The second electron miniband of a nonpolar ZnO/MgZnO superlattice with seven layers in 11.6 nm

At zero in-plane momentum, an electron's envelope u(z) has H = −(d/dz) p (d/dz) + V, with p = (38.1/m) meV nm² for a relative mass m. These model layers repeat without end:

layer | material | d (nm) | V (meV) | m
1 | Mg0.3Zn0.7O | 0.8 | 420 | 0.3
2 | ZnO | 3 | 0 | 0.24
3 | Mg0.3Zn0.7O | 0.8 | 420 | 0.3
4 | ZnO | 2.5 | 0 | 0.24
5 | Mg0.3Zn0.7O | 0.5 | 420 | 0.3
6 | ZnO | 3.5 | 0 | 0.24
7 | Mg0.1Zn0.9O | 0.5 | 140 | 0.26

Enclose miniband 2 for all Bloch vectors, in meV.

All bounds are rounded outwards (lower ones down, upper ones up). Widths, gaps and percentages come from the printed bounds.

A free (Neumann) cut lets u jump, so it can only lower the levels. A hard (Dirichlet) one forces u = 0, and can only raise them. Neither leaves any dependence on the Bloch vector. Cutting all seven interfaces leaves boxes with levels V + p(jπ/d)², from j = 0 if free and j = 1 if hard. Here p ≈ 127.0, 158.75, 127.0, 158.75, 127.0, 158.75, 146.54 and pπ²/d² ≈ 1958, 174.1, 1958, 250.7, 5014, 127.9, 5785. Rounded outwards, the free levels start 0, 0, 0 and the hard ones 128, 175, 251.

Cutting through the middles of layers 1, 3 and 5 leaves three wells.

between layers | lowest free levels ≥ | lowest hard levels ≤
1 and 3 | 59.0, 249.5 | 105.7, 425.2
3 and 5 | 63.9 | 151.6
5 and 1 | 42.5, 182.3 | 74.5, 296.7

Sorted, these put miniband 2 in [59.0, 105.7] and miniband 3 above 63.9, which doesn't separate them.

Each level is certified by a count. A layer's solution with end values u and w gives ⟨H − E⟩ = a(u² + w²) − 2buw, where q = √(|E − V|/p), a = pq cot qd and b = pq/sin qd (hyperbolic if E < V). Adding these forms gives an exact Schur complement, a cyclic matrix in which neighbouring interfaces couple by −b (the last by +b if u is antiperiodic). So the levels below E number Σ ⌊qd/π⌋, over layers with E > V, plus that matrix's negative pivots (Wittrick–Williams).

By Floquet theory the bottom of miniband 2 is the second antiperiodic level. At E = 71.9, with p and q unrounded in the later columns:

layer | E − V | q | qd | a | b
1 | −348.1 | 1.6556 | 1.324 | 242.26 | 120.35
2 | 71.9 | 0.6730 | 2.019 | −51.37 | 118.54
3 | −348.1 | 1.6556 | 1.324 | 242.26 | 120.35
4 | 71.9 | 0.6730 | 1.682 | −11.98 | 107.51
5 | −348.1 | 1.6556 | 0.828 | 309.53 | 227.15
6 | 71.9 | 0.6730 | 2.355 | −106.68 | 150.98
7 | −68.1 | 0.6817 | 0.341 | 304.34 | 287.48

From the interface before layer 1, the diagonal is 546.60, 190.89, 190.89, 230.28, 297.55, 202.85, 197.66 and the corner entry 287.48. These rounded entries have pivots 547, 164, 105, 92.9, 173, −95.2, 6.2, of the same signs as the exact ones, so the count is 0 + 1 = 1 and the bottom is above 71.9.

The top of miniband 2 is the second periodic level. At E = 79.5:

layer | E − V | q | qd | a | b
1 | −340.5 | 1.6374 | 1.310 | 240.61 | 121.04
2 | 79.5 | 0.7077 | 2.123 | −69.22 | 131.95
3 | −340.5 | 1.6374 | 1.310 | 240.61 | 121.04
4 | 79.5 | 0.7077 | 1.769 | −22.58 | 114.59
5 | −340.5 | 1.6374 | 0.819 | 308.37 | 227.70
6 | 79.5 | 0.7077 | 2.477 | −143.33 | 182.11
7 | −60.5 | 0.6425 | 0.321 | 303.09 | 288.10

From the interface before layer 1, the diagonal is 543.70, 171.39, 171.39, 218.03, 285.79, 165.04, 159.76 and the corner entry −288.10. These rounded entries have pivots 544, 144, 50.9, −70.1, 473, 55.5, −15.7, of the same signs as the exact ones, so the count is 0 + 2 = 2 and the top is below 79.5.

Bisecting on the same count gives the levels for each choice of cut:

cut at | bottom ≥ | top ≤ | excess over the last row's width | time
every interface | 0 | 175 | 2255% | –
every barrier | 59.0 | 105.7 | 529% | 0.4 s
middle of layer 1 only | 65.6 | 83.6 | 142% | 0.1 s on average
middle of layer 2 only | 70.6 | 101.4 | 315% | –
middle of layer 3 only | 68.8 | 91.1 | 200% | –
middle of layer 4 only | 69.8 | 80.6 | 45% | –
middle of layer 5 only | 66.2 | 80.2 | 88% | –
middle of layer 6 only | 51.7 | 99.8 | 547% | –
middle of layer 7 only | 71.94 | 79.76 | 5.2% | –
no cut | 71.98 | 79.41 | – | 0.1 s

The free cut in layer 1 loses about 6.4 at the bottom. Adding γu² just after it and subtracting γu² just before it changes nothing in the uncut crystal, but makes the bound 70.33 at γ = 71, 71.98 at γ = 140 and 62.25 at γ = 280 meV nm. These γ are chosen from the uncut crystal's edge state, as about half, once and twice its p(du/dz)/u ≈ 142 there.

With no cut, the bottom is also at most 71.99 and the top at least 79.40, so the width lies in [7.41, 7.43]. Miniband 1 ends in [51.66, 51.67], so the gap below lies in [20.31, 20.33]. Miniband 3 starts in [104.58, 104.59], so the gap above lies in [25.17, 25.19].